Ground-state phase diagram of the Ising model on the triangular lattice

The infinite triangular lattice consists of the integer points (x, y), with metric R² = x² + xy + y². Each site has a spin σ = ±1, and H = Σ J σᵢσⱼ, counting each pair once, with couplings labelled by symmetry class.

class | R² | example | pairs per site
1 | 1 | (0,0) to (1,0) | 3
4 | 7 | (0,0) to (2,1) | 6

Bound the ground-state energy per site, E₀, for all real J₁ and J₄.

With spatial averages C = ⟨σᵢσⱼ⟩, the energy per site is E = 3J₁C₁ + 6J₄C₄. An inequality that holds in every state of a small cluster can be averaged over all the cluster's symmetry images. That makes it a linear constraint on these moments in any configuration, periodic or not. Below, a, b, c, … are the values on a cluster's sites, in order, and brackets give the classes of their pairs.

On the equilateral triangle a (3,0), b (0,1), c (1,3) [all pairs in class 4], ⟨(a+b+c)²⟩ = 3 + 6C₄ ≥ 1, as the sum is odd, so L₁ = 1 + 3C₄ ≥ 0.
On the triangle a (0,0), b (2,1), c (1,2) [bc in class 1; ab, ac in 4], (b+c−a)² ≥ 1 gives L₂ = 1 + C₁ − 2C₄ ≥ 0.
On (0,0), (1,0), (0,1) [all pairs in class 1], (a+b+c)² ≥ 1 gives L₃ = 1 + 3C₁ ≥ 0.
On the parallelogram a (1,1), b (0,1), c (0,0), d (−1,0) [ab, bc, cd in 1; da in 4], one of a = b, b = c, c = d, d ≠ a must fail. Their failure rates obey 3(1 − C₁)/2 + (1 + C₄)/2 ≥ 1, or L₄ = 2 − 3C₁ + C₄ ≥ 0.

These enclose a polygon with 4 vertices. As E is linear, its least value at a vertex bounds E₀ from below.

vertex | k with Lₖ = 0 | C₁ | C₄ | E
I | 2, 4 | 1 | 1 | 3J₁ + 6J₄
II | 1, 3 | −1/3 | −1/3 | −J₁ − 2J₄
III | 2, 3 | −1/3 | 1/3 | 2J₄ − J₁
IV | 1, 4 | 5/9 | −1/3 | (5J₁ − 6J₄)/3

Periodic structures realize these:
I: σ = +1 everywhere.
II: σ = −1 only where y ≡ 0 mod 2 (2-site cell).
III: σ = −1 only where x − y ≡ 0, 1 mod 4 (4-site cell).
IV: σ = −1 only where y ≡ 0, 1, 2 mod 6 (6-site cell).

As all 4 are realized, the bound is always exact. A realized vertex is a ground state wherever no adjacent vertex (in brackets) is lower:
I: J₁ + J₄ ≤ 0 (III), J₁ + 6J₄ ≤ 0 (IV).
II: J₄ ≥ 0 (III), J₁ ≥ 0 (IV).
III: J₁ + J₄ ≥ 0 (I), J₄ ≤ 0 (II).
IV: J₁ + 6J₄ ≥ 0 (I), J₁ ≤ 0 (II).

The last table starts from the box in which each moment has its own range, and admits the Lₖ by cluster size. It counts the region's vertices and those that a structure realizes. The searches whose results were kept took 0.7 s.

inequalities | vertices | realized | relative area
none | 4 | 1 | 3.86
up to 3 sites | 4 | 3 | 1.29
up to 4 sites | 4 | 4 | 1.00